Bounds on ground-state properties from bounds on energies

Example 1: SH at 1.55 Å (doublet), in 6-311G

SH, with its nuclei 1.55 Å apart along z. Its nuclei are fixed at these points, in Å:
S 0 0 −0.091
H 0 0 1.459
We keep 7 electrons in 19 localized ROHF/6-311G orbitals of the doublet, and freeze 10 core electrons. Filled in Hartree–Fock: 1 = s(S), 2 = px(S), 3 = σ(S–H). Half filled: 4 = py(S). Empty: 5 = σ*(S–H). Outer (empty, and beyond the valence shells): 6–17 = s, s′, s′′, px, py, pz, px′, py′, pz′, px′′, py′′, pz′′ on S; 18–19 = s, s′ on H.

H is the Hamiltonian in these orbitals, defined by its integrals rounded to doubles, and E₀ is its lowest doublet energy, in this finite basis and not the continuum. Energies are in millihartree, measured from the Hartree–Fock energy, rounded to −398.05381 hartree. Hartree–Fock means the solution that our iterations reach, which need not be the lowest. Bounds are proved, rounding errors included, and other numbers are only computed. The bounds are rounded outwards, and the windows between them come from the printed numbers. A solve can stop short of its optimum, usually by under 0.1 millihartree, so two solves of the same program can differ slightly.

A lower bound L comes from a semidefinite program that writes H − L as a sum of squares, plus terms that vanish at this electron number and spin. The P, Q and G conditions supply the squares O†O in which O is a sum of terms a_p a_q (P), of terms a†_p a†_q (Q), or of terms a†_p a_q and a constant (G). The T2′ condition supplies (C + u)†(C + u) + (C + v)(C + v)†, whose three-body parts cancel. Here C is a sum of cubic terms a†_p a_q a_r, and u and v are sums of single annihilators. We take the state with S_z = S, and use the terms of T2′ that change S_z by ½. The dual program minimizes the energy over one- and two-electron density matrices that give the vanishing terms a zero mean and no allowed square a negative one. No real state need have these relaxed density matrices.

An upper bound comes from a trial state, for which we try two or more choices of orbitals and starting point, suggested by a rough solve with T2′, and keep the most promising. Apart from the bound, we compute the state's second-order perturbation correction, from a random sample of its terms if there are too many to sum. After the rough solve, each solve starts near the trial state's density matrices or from an earlier solution, so a relaxed value that hardly affects the lower bound can stay too close to the trial state's.

A selected-CI trial state of about 20,000 determinants in natural orbitals gives E₀ ≤ −63.79, and second-order perturbation theory would lower its energy by 0.01. P, Q and G give E₀ ≥ −76.16, so the window between the bounds is 12.37 wide. Adding T2′ gives E₀ ≥ −64.08, a window of 0.29.

To bound the mean of an observable A, let E(λ) be the lowest doublet energy of H + λ(A − m), where m is the trial state's mean, rounded. Every lowest doublet of H has E(λ) ≤ E₀ + λ(⟨A⟩ − m), and E₀ ≤ U = −63.79. So a lower bound L on E(λ) gives ⟨A⟩ ≥ m − (U − L)/λ if λ > 0, and ⟨A⟩ ≤ m + (U − L)/|λ| if λ < 0.

If the window is W at λ = 0 and L falls by χλ²/2, the best |λ| is √(2W/χ), which bounds ⟨A⟩ to within √(2Wχ). We estimate χ as 2σ²/Δ, where σ² is the squared norm of (A − m)ψ and Δ is its mean excitation energy, both within the determinants of the trial state ψ. Each solve also gives the relaxed mean of A, and so that of H itself, which is L − λ(relaxed mean of A − m). At the best λ this equals U. So we raise |λ| if it lies below U, and lower |λ| if it lies above. For each sign we stop when it is near U, when the relaxed mean of A is nearly at the end of its range, or after four tries.

Observable 1 is the number of electrons in the orbitals that Hartree–Fock leaves empty. Its mean is 0.000 in Hartree–Fock and m = 0.092 in the trial state. The relaxed density matrices give 0.115 with P, Q and G, and 0.095 with T2′. Here σ² = 0.17 and Δ = 1400, so χ ≈ 2.4×10⁻⁴.

With P, Q and G, W ≈ 12, so we start at |λ| = 320 and expect ±0.076.
λ | relaxed mean of A | E(λ) ≥ | ⟨A⟩ | relaxed mean of H − U
320 | 0.047 | −82.47 | ≥ m − 18.68/320 ≥ 0.033 | −4
400 | 0.040 | −86.37 | ≥ m − 22.58/400 ≥ 0.035 | −2
−320 | 1.547 | −265.32 | ≤ m + 201.53/320 ≤ 0.722 | 264
−57 | 0.147 | −78.31 | ≤ m + 14.52/57 ≤ 0.347 | −11
−120 | 0.211 | −83.60 | ≤ m + 19.81/120 ≤ 0.258 | −6
−150 | 0.275 | −87.95 | ≤ m + 24.16/150 ≤ 0.254 | 3
So 0.035 ≤ ⟨A⟩ ≤ 0.254.

With T2′, W ≈ 0.29, so we start at |λ| = 49 and expect ±0.012.
λ | relaxed mean of A | E(λ) ≥ | ⟨A⟩ | relaxed mean of H − U
49 | 0.0788 | −64.35 | ≥ m − 0.56/49 ≥ 0.080 | 0.09
43 | 0.0804 | −64.27 | ≥ m − 0.48/43 ≥ 0.080 | 0.02
−49 | 0.1195 | −64.79 | ≤ m + 1.00/49 ≤ 0.113 | 0.35
−32 | 0.1107 | −64.39 | ≤ m + 0.60/32 ≤ 0.111 | 0.00
So 0.080 ≤ ⟨A⟩ ≤ 0.111.

Observable 2 is the number of electrons in the outer orbitals. Its mean is 0.000 in Hartree–Fock and m = 0.034 in the trial state. The relaxed density matrices give 0.051 with P, Q and G, and 0.036 with T2′. Here σ² = 0.060 and Δ = 1900, so χ ≈ 6.3×10⁻⁵.

With P, Q and G, W ≈ 12, so we start at |λ| = 620 and expect ±0.039.
λ | relaxed mean of A | E(λ) ≥ | ⟨A⟩ | relaxed mean of H − U
620 | 0.017 | −79.49 | ≥ m − 15.70/620 ≥ 0.008 | −5
820 | 0.013 | −83.29 | ≥ m − 19.50/820 ≥ 0.010 | −2
−620 | 3.615 | −634.38 | ≤ m + 570.59/620 ≤ 0.955 | 1650
−62 | 0.062 | −77.53 | ≤ m + 13.74/62 ≤ 0.256 | −12
−160 | 0.093 | −81.58 | ≤ m + 17.79/160 ≤ 0.146 | −8
−210 | 0.120 | −85.21 | ≤ m + 21.42/210 ≤ 0.136 | −3
So 0.010 ≤ ⟨A⟩ ≤ 0.136.

With T2′, W ≈ 0.29, so we start at |λ| = 96 and expect ±0.0060.
λ | relaxed mean of A | E(λ) ≥ | ⟨A⟩ | relaxed mean of H − U
96 | 0.0278 | −64.31 | ≥ m − 0.52/96 ≥ 0.028 | 0.08
−96 | 0.0555 | −65.16 | ≤ m + 1.37/96 ≤ 0.049 | 0.69
−49 | 0.0459 | −64.39 | ≤ m + 0.60/49 ≤ 0.047 | −0.02
So 0.028 ≤ ⟨A⟩ ≤ 0.047.

Observable 3 is the dipole moment along z, in atomic units, with the nuclei and any core included. Its mean is 0.485 in Hartree–Fock and m = 0.433 in the trial state. The relaxed density matrices give 0.439 with P, Q and G, and 0.433 with T2′. Here σ² = 4.6 and Δ = 520, so χ ≈ 0.018.

With P, Q and G, W ≈ 12, so we start at |λ| = 37 and expect ±0.66.
λ | relaxed mean of A | E(λ) ≥ | ⟨A⟩ | relaxed mean of H − U
37 | −0.435 | −91.73 | ≥ m − 27.94/37 ≥ −0.323 | 4
31 | −0.284 | −86.98 | ≥ m − 23.19/31 ≥ −0.316 | −1
−37 | 1.248 | −91.37 | ≤ m + 27.58/37 ≤ 1.179 | 3
So −0.316 ≤ ⟨A⟩ ≤ 1.179.

With T2′, W ≈ 0.29, so we start at |λ| = 5.7 and expect ±0.10.
λ | relaxed mean of A | E(λ) ≥ | ⟨A⟩ | relaxed mean of H − U
5.7 | 0.307 | −64.43 | ≥ m − 0.64/5.7 ≥ 0.320 | 0.08
5.0 | 0.321 | −64.35 | ≥ m − 0.56/5.0 ≥ 0.321 | 0.00
−5.7 | 0.557 | −64.43 | ≤ m + 0.64/5.7 ≤ 0.546 | 0.07
So 0.321 ≤ ⟨A⟩ ≤ 0.546.

Observable 4 is the net charge of S, from intrinsic atomic orbitals (built on a minimal ANO-RCC basis), with any outer orbital counted on its own atom. Its mean is −0.101 in Hartree–Fock and m = −0.090 in the trial state. The relaxed density matrices give −0.088 with P, Q and G, and −0.089 with T2′. Here σ² = 0.36 and Δ = 640, so χ ≈ 0.0011.

With P, Q and G, W ≈ 12, so we start at |λ| = 150 and expect ±0.16.
λ | relaxed mean of A | E(λ) ≥ | ⟨A⟩ | relaxed mean of H − U
150 | −0.280 | −90.38 | ≥ m − 26.59/150 ≥ −0.268 | 2
−150 | 0.121 | −91.83 | ≤ m + 28.04/150 ≤ 0.097 | 4
−130 | 0.092 | −87.91 | ≤ m + 24.12/130 ≤ 0.096 | 0
So −0.268 ≤ ⟨A⟩ ≤ 0.096.

With T2′, W ≈ 0.29, so we start at |λ| = 23 and expect ±0.025.
λ | relaxed mean of A | E(λ) ≥ | ⟨A⟩ | relaxed mean of H − U
23 | −0.120 | −64.41 | ≥ m − 0.62/23 ≥ −0.117 | 0.07
−23 | −0.059 | −64.44 | ≤ m + 0.65/23 ≤ −0.061 | 0.06
So −0.117 ≤ ⟨A⟩ ≤ −0.061.

Observable 5 is the product S·S′ of the spins in the orbitals (σ(S–H) ± σ*(S–H))/√2, which lie mostly at the bond's two ends. Its mean is −0.375 in Hartree–Fock and m = −0.473 in the trial state. The relaxed density matrices give −0.476 with P, Q and G, and −0.473 with T2′. Here σ² = 0.13 and Δ = 1100, so χ ≈ 2.4×10⁻⁴.

With P, Q and G, W ≈ 12, so we start at |λ| = 320 and expect ±0.076.
λ | relaxed mean of A | E(λ) ≥ | ⟨A⟩ | relaxed mean of H − U
320 | −0.555 | −90.54 | ≥ m − 26.75/320 ≥ −0.557 | −1
−320 | −0.340 | −94.35 | ≤ m + 30.56/320 ≤ −0.377 | 12
−220 | −0.393 | −83.88 | ≤ m + 20.09/220 ≤ −0.381 | −2
So −0.557 ≤ ⟨A⟩ ≤ −0.381.

With T2′, W ≈ 0.29, so we start at |λ| = 49 and expect ±0.012.
λ | relaxed mean of A | E(λ) ≥ | ⟨A⟩ | relaxed mean of H − U
49 | −0.4865 | −64.40 | ≥ m − 0.61/49 ≥ −0.486 | 0.05
−49 | −0.4585 | −64.44 | ≤ m + 0.65/49 ≤ −0.459 | 0.06
So −0.486 ≤ ⟨A⟩ ≤ −0.459.

Example 2: SH at 3.15 Å (doublet), in def2-SVP

The definitions and methods carry over from above, with every symbol now referring to this example.

SH, with its nuclei 3.15 Å apart along z. Its nuclei are fixed at these points, in Å:
S 0 0 −0.185
H 0 0 2.965
We keep 7 electrons in 18 localized ROHF/def2-SVP orbitals of the doublet, and freeze 10 core electrons. Filled in Hartree–Fock: 1 = s(S), 2 = px(S), 3 = σ(S–H). Half filled: 4 = py(S). Empty: 5 = σ*(S–H). Outer (empty, and beyond the valence shells): 6–14 = s, px, py, pz, dxy, dyz, dz², dxz, dx²−y² on S; 15–18 = s, px, py, pz on H.

Energies are in millihartree, measured from the Hartree–Fock energy, rounded to −397.72018 hartree.

A selected-CI trial state of about 67,000 determinants in natural orbitals gives E₀ ≤ −249.59, and second-order perturbation theory would lower its energy by less than 0.01. P, Q and G give E₀ ≥ −301.29, so the window between the bounds is 51.70 wide. Adding T2′ gives E₀ ≥ −253.59, a window of 4.00.

Every lowest doublet of H has E(λ) ≤ E₀ + λ(⟨A⟩ − m), and E₀ ≤ U = −249.59.

Observable 1 is the number of electrons in the orbitals that Hartree–Fock leaves empty. Its mean is 0.000 in Hartree–Fock and m = 0.883 in the trial state. The relaxed density matrices give 1.071 with P, Q and G, and 0.976 with T2′. Here σ² = 0.87 and Δ = 670, so χ ≈ 0.0026.

With P, Q and G, W ≈ 52, so we start at |λ| = 200 and expect ±0.52.
λ | relaxed mean of A | E(λ) ≥ | ⟨A⟩ | relaxed mean of H − U
200 | 0.289 | −366.30 | ≥ m − 116.71/200 ≥ 0.299 | 2
−200 | 1.885 | −449.39 | ≤ m + 199.80/200 ≤ 1.882 | 1
So 0.299 ≤ ⟨A⟩ ≤ 1.882.

With T2′, W ≈ 4.0, so we start at |λ| = 55 and expect ±0.14.
λ | relaxed mean of A | E(λ) ≥ | ⟨A⟩ | relaxed mean of H − U
55 | 0.624 | −260.12 | ≥ m − 10.53/55 ≥ 0.691 | 3.7
38 | 0.703 | −256.37 | ≥ m − 6.78/38 ≥ 0.704 | 0.1
−55 | 1.594 | −284.59 | ≤ m + 35.00/55 ≤ 1.520 | 4.1
−37 | 1.555 | −272.14 | ≤ m + 22.55/37 ≤ 1.493 | 2.3
−29 | 1.532 | −266.85 | ≤ m + 17.26/29 ≤ 1.479 | 1.6
−24 | 1.514 | −263.61 | ≤ m + 14.02/24 ≤ 1.468 | 1.1
So 0.704 ≤ ⟨A⟩ ≤ 1.468.

Observable 2 is the dipole moment along z, in atomic units, with the nuclei and any core included. Its mean is −0.007 in Hartree–Fock and m = −0.011 in the trial state. The relaxed density matrices give −0.038 with P, Q and G, and −0.017 with T2′. Here σ² = 4.1 and Δ = 860, so χ ≈ 0.0095.

With P, Q and G, W ≈ 52, so we start at |λ| = 100 and expect ±0.99.
λ | relaxed mean of A | E(λ) ≥ | ⟨A⟩ | relaxed mean of H − U
100 | −6.454 | −616.17 | ≥ m − 366.58/100 ≥ −3.677 | 278
36 | −0.912 | −313.84 | ≥ m − 64.25/36 ≥ −1.796 | −32
51 | −3.064 | −340.25 | ≥ m − 90.66/51 ≥ −1.789 | 65
43 | −1.587 | −322.25 | ≥ m − 72.66/43 ≥ −1.701 | −5
−100 | 6.481 | −590.46 | ≤ m + 340.87/100 ≤ 3.398 | 308
−34 | 0.529 | −308.85 | ≤ m + 59.26/34 ≤ 1.732 | −41
−55 | 2.830 | −335.64 | ≤ m + 86.05/55 ≤ 1.554 | 70
−46 | 1.196 | −318.58 | ≤ m + 68.99/46 ≤ 1.489 | −13
So −1.701 ≤ ⟨A⟩ ≤ 1.489.

With T2′, W ≈ 4.0, so we start at |λ| = 29 and expect ±0.28.
λ | relaxed mean of A | E(λ) ≥ | ⟨A⟩ | relaxed mean of H − U
29 | −0.514 | −259.87 | ≥ m − 10.28/29 ≥ −0.366 | 4.3
19 | −0.285 | −256.08 | ≥ m − 6.49/19 ≥ −0.353 | −1.3
22 | −0.335 | −256.99 | ≥ m − 7.40/22 ≥ −0.348 | −0.3
−29 | 0.421 | −259.09 | ≤ m + 9.50/29 ≤ 0.317 | 3.0
−21 | 0.266 | −256.28 | ≤ m + 6.69/21 ≤ 0.308 | −0.9
−23 | 0.296 | −256.87 | ≤ m + 7.28/23 ≤ 0.306 | −0.2
So −0.348 ≤ ⟨A⟩ ≤ 0.306.

Observable 3 is the net charge of H, from intrinsic atomic orbitals (built on a minimal ANO-RCC basis), with any outer orbital counted on its own atom. Its mean is 0.044 in Hartree–Fock and m = −0.003 in the trial state. The relaxed density matrices give −0.011 with P, Q and G, and −0.006 with T2′. Here σ² = 0.026 and Δ = 820, so χ ≈ 6.3×10⁻⁵.

With P, Q and G, W ≈ 52, so we start at |λ| = 1300 and expect ±0.081.
λ | relaxed mean of A | E(λ) ≥ | ⟨A⟩ | relaxed mean of H − U
1300 | −1.686 | −1493.65 | ≥ m − 1244.06/1300 ≥ −0.960 | 944
260 | −0.174 | −312.07 | ≥ m − 62.48/260 ≥ −0.244 | −18
360 | −0.940 | −372.55 | ≥ m − 122.96/360 ≥ −0.345 | 214
280 | −0.310 | −316.97 | ≥ m − 67.38/280 ≥ −0.244 | 19
−1300 | 0.998 | −1275.35 | ≤ m + 1025.76/1300 ≤ 0.787 | 276
−470 | 0.950 | −450.38 | ≤ m + 200.79/470 ≤ 0.425 | 247
−180 | 0.036 | −303.07 | ≤ m + 53.48/180 ≤ 0.295 | −46
−310 | 0.412 | −323.11 | ≤ m + 73.52/310 ≤ 0.235 | 55
So −0.244 ≤ ⟨A⟩ ≤ 0.235.

With T2′, W ≈ 4.0, so we start at |λ| = 360 and expect ±0.022.
λ | relaxed mean of A | E(λ) ≥ | ⟨A⟩ | relaxed mean of H − U
360 | −0.986 | −324.71 | ≥ m − 75.12/360 ≥ −0.212 | 278.8
36 | −0.009 | −253.74 | ≥ m − 4.15/36 ≥ −0.119 | −3.9
110 | −0.018 | −254.53 | ≥ m − 4.94/110 ≥ −0.048 | −3.3
150 | −0.025 | −255.28 | ≥ m − 5.69/150 ≥ −0.041 | −2.4
−360 | 0.789 | −313.06 | ≤ m + 63.47/360 ≤ 0.174 | 221.6
−39 | −0.001 | −253.57 | ≤ m + 3.98/39 ≤ 0.100 | −3.9
−110 | 0.012 | −254.09 | ≤ m + 4.50/110 ≤ 0.038 | −2.8
−150 | 0.025 | −254.91 | ≤ m + 5.32/150 ≤ 0.033 | −1.1
So −0.041 ≤ ⟨A⟩ ≤ 0.033.

Observable 4 is the number of electrons in the outer orbitals. Its mean is 0.000 in Hartree–Fock and m = 0.096 in the trial state. The relaxed density matrices give 0.139 with P, Q and G, and 0.105 with T2′. Here σ² = 0.15 and Δ = 2100, so χ ≈ 1.4×10⁻⁴.

With P, Q and G, W ≈ 52, so we start at |λ| = 860 and expect ±0.12.
λ | relaxed mean of A | E(λ) ≥ | ⟨A⟩ | relaxed mean of H − U
860 | 0.047 | −314.75 | ≥ m − 65.16/860 ≥ 0.020 | −23
1200 | 0.035 | −333.65 | ≥ m − 84.06/1200 ≥ 0.025 | −11
1400 | 0.030 | −346.40 | ≥ m − 96.81/1400 ≥ 0.026 | −4
−860 | 3.920 | −1235.35 | ≤ m + 985.76/860 ≤ 1.243 | 2303
−110 | 0.169 | −307.56 | ≤ m + 57.97/110 ≤ 0.623 | −50
−290 | 0.248 | −327.10 | ≤ m + 77.51/290 ≤ 0.364 | −33
−370 | 0.305 | −341.48 | ≤ m + 91.89/370 ≤ 0.345 | −15
So 0.026 ≤ ⟨A⟩ ≤ 0.345.

With T2′, W ≈ 4.0, so we start at |λ| = 240 and expect ±0.033.
λ | relaxed mean of A | E(λ) ≥ | ⟨A⟩ | relaxed mean of H − U
240 | 0.071 | −256.00 | ≥ m − 6.41/240 ≥ 0.069 | −0.4
−240 | 0.177 | −263.12 | ≤ m + 13.53/240 ≤ 0.153 | 5.9
−150 | 0.142 | −257.47 | ≤ m + 7.88/150 ≤ 0.149 | −1.0
−170 | 0.149 | −258.46 | ≤ m + 8.87/170 ≤ 0.149 | 0.1
So 0.069 ≤ ⟨A⟩ ≤ 0.149.

Observable 5 is the ionic weight, the sum of n↑n↓ over the orbitals (σ(S–H) ± σ*(S–H))/√2, which lie mostly at the bond's two ends. Its mean is 0.500 in Hartree–Fock and m = 0.024 in the trial state. The relaxed density matrices give 0.257 with P, Q and G, and 0.157 with T2′. Here σ² = 0.024 and Δ = 720, so χ ≈ 6.7×10⁻⁵.

With P, Q and G, W ≈ 52, so we start at |λ| = 1200 and expect ±0.083.
λ | relaxed mean of A | E(λ) ≥ | ⟨A⟩ | relaxed mean of H − U
1200 | 0.001 | −320.91 | ≥ m − 71.32/1200 ≥ −0.036 | −44
−1200 | 1.956 | −2213.85 | ≤ m + 1964.26/1200 ≤ 1.661 | 354
−390 | 1.765 | −676.03 | ≤ m + 426.44/390 ≤ 1.118 | 253
−150 | 0.953 | −421.36 | ≤ m + 171.77/150 ≤ 1.170 | −32
−210 | 0.964 | −477.46 | ≤ m + 227.87/210 ≤ 1.110 | −30
So −0.036 ≤ ⟨A⟩ ≤ 1.110. The lower end is no news, as A ≥ 0 in any state.

With T2′, W ≈ 4.0, so we start at |λ| = 350 and expect ±0.023.
λ | relaxed mean of A | E(λ) ≥ | ⟨A⟩ | relaxed mean of H − U
350 | 0.006 | −257.26 | ≥ m − 7.67/350 ≥ 0.002 | −1.4
460 | 0.0050 | −259.28 | ≥ m − 9.69/460 ≥ 0.002 | −1.0
540 | 0.0042 | −260.83 | ≥ m − 11.24/540 ≥ 0.003 | −0.5
−350 | 1.160 | −576.65 | ≤ m + 327.06/350 ≤ 0.959 | 70.5
−70 | 0.953 | −312.60 | ≤ m + 63.01/70 ≤ 0.925 | 2.0
−56 | 0.950 | −299.61 | ≤ m + 50.02/56 ≤ 0.918 | 1.8
−45 | 0.946 | −289.43 | ≤ m + 39.84/45 ≤ 0.910 | 1.6
So 0.003 ≤ ⟨A⟩ ≤ 0.910.

Observable 6 is the product S·S′ of the spins in the orbitals (σ(S–H) ± σ*(S–H))/√2, which lie mostly at the bond's two ends. Its mean is −0.375 in Hartree–Fock and m = −0.509 in the trial state. The relaxed density matrices give −0.402 with P, Q and G, and −0.427 with T2′. Here σ² = 0.17 and Δ = 230, so χ ≈ 0.0015.

With P, Q and G, W ≈ 52, so we start at |λ| = 260 and expect ±0.39.
λ | relaxed mean of A | E(λ) ≥ | ⟨A⟩ | relaxed mean of H − U
260 | −0.723 | −343.48 | ≥ m − 93.89/260 ≥ −0.871 | −38
540 | −0.735 | −405.51 | ≥ m − 155.92/540 ≥ −0.798 | −34
970 | −0.742 | −504.34 | ≥ m − 254.75/970 ≥ −0.772 | −29
1500 | −0.745 | −628.61 | ≥ m − 379.02/1500 ≥ −0.762 | −25
−260 | 0.224 | −460.99 | ≤ m + 211.40/260 ≤ 0.305 | −21
−350 | 0.236 | −527.57 | ≤ m + 277.98/350 ≤ 0.286 | −17
−440 | 0.241 | −594.87 | ≤ m + 345.28/440 ≤ 0.276 | −15
−530 | 0.243 | −662.49 | ≤ m + 412.90/530 ≤ 0.271 | −14
So −0.762 ≤ ⟨A⟩ ≤ 0.271. The lower end is no news, as A ≥ −0.75 in any state. The upper end is no news, as A ≤ 0.25 in any state.

With T2′, W ≈ 4.0, so we start at |λ| = 73 and expect ±0.11.
λ | relaxed mean of A | E(λ) ≥ | ⟨A⟩ | relaxed mean of H − U
73 | −0.671 | −260.84 | ≥ m − 11.25/73 ≥ −0.664 | 0.6
−73 | 0.019 | −286.13 | ≤ m + 36.54/73 ≤ −0.008 | 2.0
−58 | 0.013 | −278.25 | ≤ m + 28.66/58 ≤ −0.014 | 1.6
−48 | 0.008 | −273.06 | ≤ m + 23.47/48 ≤ −0.020 | 1.3
−41 | 0.003 | −269.46 | ≤ m + 19.87/41 ≤ −0.024 | 1.1
So −0.664 ≤ ⟨A⟩ ≤ −0.024.

Example 3: H₆⁻ on a square lattice with spacing 1.75 Å (doublet), in 6-311G

The definitions and methods carry over from above, with every symbol now referring to this example.

H₆⁻, on the sites (0,1), (1,0), (1,1), (2,0), (2,1), (3,0) of a square lattice with spacing 1.75 Å. Its nuclei are fixed at these points, in Å:
H1 0 −2.767 0
H2 −1.107 −0.553 0
H3 0.553 −1.107 0
H4 −0.553 1.107 0
H5 1.107 0.553 0
H6 0 2.767 0
We keep all 7 electrons in 18 localized ROHF/6-311G orbitals of the doublet. Filled in Hartree–Fock: 1 = s(H1) + s(H3) − s(H4) − s(H6), 2 = σ(H2–H4), 3 = σ(H3–H5). Half filled: 4 = s(H1) + s(H6). Empty: 5 = σ*(H1–H3–H5), 6 = σ*(H2–H4–H6). Outer (empty, and beyond the valence shells): 7–8 = s, s′ on H1; 9–10 = s, s′ on H2; 11–12 = s, s′ on H3; 13–14 = s, s′ on H4; 15–16 = s, s′ on H5; 17–18 = s, s′ on H6.

Energies are in millihartree, measured from the Hartree–Fock energy, rounded to −2.92676 hartree.

A selected-CI trial state of about 200,000 determinants in natural orbitals gives E₀ ≤ −178.18, and second-order perturbation theory would lower its energy by less than 0.01. P, Q and G give E₀ ≥ −210.97, so the window between the bounds is 32.79 wide. Adding T2′ gives E₀ ≥ −185.02, a window of 6.84.

Every lowest doublet of H has E(λ) ≤ E₀ + λ(⟨A⟩ − m), and E₀ ≤ U = −178.18.

Observable 1 is the number of electrons in the outer orbitals. Its mean is 0.000 in Hartree–Fock and m = 0.068 in the trial state. The relaxed density matrices give 0.094 with P, Q and G, and 0.081 with T2′. Here σ² = 0.080 and Δ = 1000, so χ ≈ 1.6×10⁻⁴.

With P, Q and G, W ≈ 33, so we start at |λ| = 640 and expect ±0.10.
λ | relaxed mean of A | E(λ) ≥ | ⟨A⟩ | relaxed mean of H − U
640 | 0.023 | −225.47 | ≥ m − 47.29/640 ≥ −0.006 | −18
1000 | 0.014 | −243.54 | ≥ m − 65.36/1000 ≥ 0.002 | −11
1300 | 0.010 | −260.30 | ≥ m − 82.12/1300 ≥ 0.004 | −7
1500 | 0.008 | −272.03 | ≥ m − 93.85/1500 ≥ 0.005 | −4
−640 | 4.960 | −1043.21 | ≤ m + 865.03/640 ≤ 1.420 | 2266
−64 | 0.118 | −213.38 | ≤ m + 35.20/64 ≤ 0.618 | −32
−190 | 0.209 | −224.65 | ≤ m + 46.47/190 ≤ 0.313 | −20
−240 | 0.280 | −233.34 | ≤ m + 55.16/240 ≤ 0.298 | −4
So 0.005 ≤ ⟨A⟩ ≤ 0.298.

With T2′, W ≈ 6.8, so we start at |λ| = 290 and expect ±0.047.
λ | relaxed mean of A | E(λ) ≥ | ⟨A⟩ | relaxed mean of H − U
290 | 0.039 | −188.61 | ≥ m − 10.43/290 ≥ 0.032 | −2.0
350 | 0.034 | −190.50 | ≥ m − 12.32/350 ≥ 0.032 | −0.4
−290 | 0.402 | −214.22 | ≤ m + 36.04/290 ≤ 0.193 | 60.8
−82 | 0.108 | −187.09 | ≤ m + 8.91/82 ≤ 0.177 | −5.6
−140 | 0.138 | −190.20 | ≤ m + 12.02/140 ≤ 0.154 | −2.2
−160 | 0.152 | −191.75 | ≤ m + 13.57/160 ≤ 0.153 | −0.1
So 0.032 ≤ ⟨A⟩ ≤ 0.153.

Observable 2 is the net charge of H6, from intrinsic atomic orbitals (built on a minimal ANO-RCC basis), with any outer orbital counted on its own atom. Its mean is −0.199 in Hartree–Fock and m = −0.168 in the trial state. The relaxed density matrices give −0.233 with P, Q and G, and −0.223 with T2′. Here σ² = 0.19 and Δ = 330, so χ ≈ 0.0012.

With P, Q and G, W ≈ 33, so we start at |λ| = 230 and expect ±0.28.
λ | relaxed mean of A | E(λ) ≥ | ⟨A⟩ | relaxed mean of H − U
230 | −0.884 | −312.98 | ≥ m − 134.80/230 ≥ −0.755 | 30
160 | −0.774 | −266.22 | ≥ m − 88.04/160 ≥ −0.719 | 9
140 | −0.730 | −254.63 | ≥ m − 76.45/140 ≥ −0.715 | 2
−230 | 0.092 | −239.32 | ≤ m + 61.14/230 ≤ 0.098 | −1
So −0.715 ≤ ⟨A⟩ ≤ 0.098.

With T2′, W ≈ 6.8, so we start at |λ| = 110 and expect ±0.13.
λ | relaxed mean of A | E(λ) ≥ | ⟨A⟩ | relaxed mean of H − U
110 | −0.711 | −219.67 | ≥ m − 41.49/110 ≥ −0.546 | 18.2
54 | −0.488 | −194.96 | ≥ m − 16.78/54 ≥ −0.479 | 0.5
−110 | −0.010 | −193.83 | ≤ m + 15.65/110 ≤ −0.025 | 1.7
−97 | −0.022 | −191.86 | ≤ m + 13.68/97 ≤ −0.026 | 0.5
So −0.479 ≤ ⟨A⟩ ≤ −0.026.

Observable 3 is the probability n↑n↓ that σ*(H1–H3–H5) holds two electrons. Its mean is 0.000 in Hartree–Fock and m = 0.068 in the trial state. The relaxed density matrices give 0.084 with P, Q and G, and 0.068 with T2′. Here σ² = 0.062 and Δ = 740, so χ ≈ 1.7×10⁻⁴.

With P, Q and G, W ≈ 33, so we start at |λ| = 620 and expect ±0.11.
λ | relaxed mean of A | E(λ) ≥ | ⟨A⟩ | relaxed mean of H − U
620 | 0.010 | −234.26 | ≥ m − 56.08/620 ≥ −0.023 | −20
1100 | 0.004 | −263.63 | ≥ m − 85.45/1100 ≥ −0.010 | −15
1600 | 0.002 | −295.94 | ≥ m − 117.76/1600 ≥ −0.006 | −12
2100 | 0.002 | −328.97 | ≥ m − 150.79/2100 ≥ −0.004 | −12
−620 | 0.838 | −441.34 | ≤ m + 263.16/620 ≤ 0.493 | 214
−210 | 0.241 | −227.01 | ≤ m + 48.83/210 ≤ 0.301 | −12
−260 | 0.315 | −237.45 | ≤ m + 59.27/260 ≤ 0.296 | 5
So −0.004 ≤ ⟨A⟩ ≤ 0.296. The lower end is no news, as A ≥ 0 in any state.

With T2′, W ≈ 6.8, so we start at |λ| = 280 and expect ±0.048.
λ | relaxed mean of A | E(λ) ≥ | ⟨A⟩ | relaxed mean of H − U
280 | 0.027 | −192.23 | ≥ m − 14.05/280 ≥ 0.017 | −2.6
360 | 0.022 | −195.72 | ≥ m − 17.54/360 ≥ 0.019 | −1.0
−280 | 0.312 | −208.60 | ≤ m + 30.42/280 ≤ 0.177 | 37.9
−99 | 0.108 | −186.80 | ≤ m + 8.62/99 ≤ 0.156 | −4.7
−150 | 0.143 | −189.68 | ≤ m + 11.50/150 ≤ 0.145 | −0.2
So 0.019 ≤ ⟨A⟩ ≤ 0.145.

Observable 4 is the occupation of σ*(H1–H3–H5). Its mean is 0.000 in Hartree–Fock and m = 0.235 in the trial state. The relaxed density matrices give 0.298 with P, Q and G, and 0.287 with T2′. Here σ² = 0.31 and Δ = 590, so χ ≈ 0.0011.

With P, Q and G, W ≈ 33, so we start at |λ| = 240 and expect ±0.27.
λ | relaxed mean of A | E(λ) ≥ | ⟨A⟩ | relaxed mean of H − U
240 | 0.095 | −227.51 | ≥ m − 49.33/240 ≥ 0.029 | −16
350 | 0.068 | −244.56 | ≥ m − 66.38/350 ≥ 0.045 | −8
410 | 0.058 | −254.82 | ≥ m − 76.64/410 ≥ 0.048 | −4
−240 | 1.464 | −349.22 | ≤ m + 171.04/240 ≤ 0.948 | 124
−100 | 0.642 | −231.64 | ≤ m + 53.46/100 ≤ 0.770 | −13
−120 | 0.758 | −240.94 | ≤ m + 62.76/120 ≤ 0.758 | 0
So 0.048 ≤ ⟨A⟩ ≤ 0.758.

With T2′, W ≈ 6.8, so we start at |λ| = 110 and expect ±0.12.
λ | relaxed mean of A | E(λ) ≥ | ⟨A⟩ | relaxed mean of H − U
110 | 0.142 | −188.63 | ≥ m − 10.45/110 ≥ 0.140 | −0.2
−110 | 0.713 | −210.47 | ≤ m + 32.29/110 ≤ 0.529 | 20.3
−51 | 0.434 | −191.04 | ≤ m + 12.86/51 ≤ 0.488 | −2.7
−62 | 0.478 | −193.47 | ≤ m + 15.29/62 ≤ 0.482 | −0.2
So 0.140 ≤ ⟨A⟩ ≤ 0.482.

Observable 5 is the number of electrons in the orbitals that Hartree–Fock leaves empty. Its mean is 0.000 in Hartree–Fock and m = 0.538 in the trial state. The relaxed density matrices give 0.690 with P, Q and G, and 0.654 with T2′. Here σ² = 0.78 and Δ = 590, so χ ≈ 0.0026.

With P, Q and G, W ≈ 33, so we start at |λ| = 160 and expect ±0.41.
λ | relaxed mean of A | E(λ) ≥ | ⟨A⟩ | relaxed mean of H − U
160 | 0.286 | −225.89 | ≥ m − 47.71/160 ≥ 0.239 | −7
180 | 0.262 | −231.19 | ≥ m − 53.01/180 ≥ 0.243 | −3
−160 | 2.242 | −344.41 | ≤ m + 166.23/160 ≤ 1.577 | 106
−73 | 1.224 | −238.88 | ≤ m + 60.70/73 ≤ 1.370 | −11
−86 | 1.376 | −248.79 | ≤ m + 70.61/86 ≤ 1.360 | 1
So 0.243 ≤ ⟨A⟩ ≤ 1.360.

With T2′, W ≈ 6.8, so we start at |λ| = 72 and expect ±0.19.
λ | relaxed mean of A | E(λ) ≥ | ⟨A⟩ | relaxed mean of H − U
72 | 0.384 | −187.83 | ≥ m − 9.65/72 ≥ 0.403 | 1.4
−72 | 1.262 | −212.76 | ≤ m + 34.58/72 ≤ 1.019 | 17.5
−36 | 0.906 | −193.40 | ≤ m + 15.22/36 ≤ 0.961 | −2.0
−42 | 0.959 | −195.77 | ≤ m + 17.59/42 ≤ 0.957 | 0.1
So 0.403 ≤ ⟨A⟩ ≤ 0.957.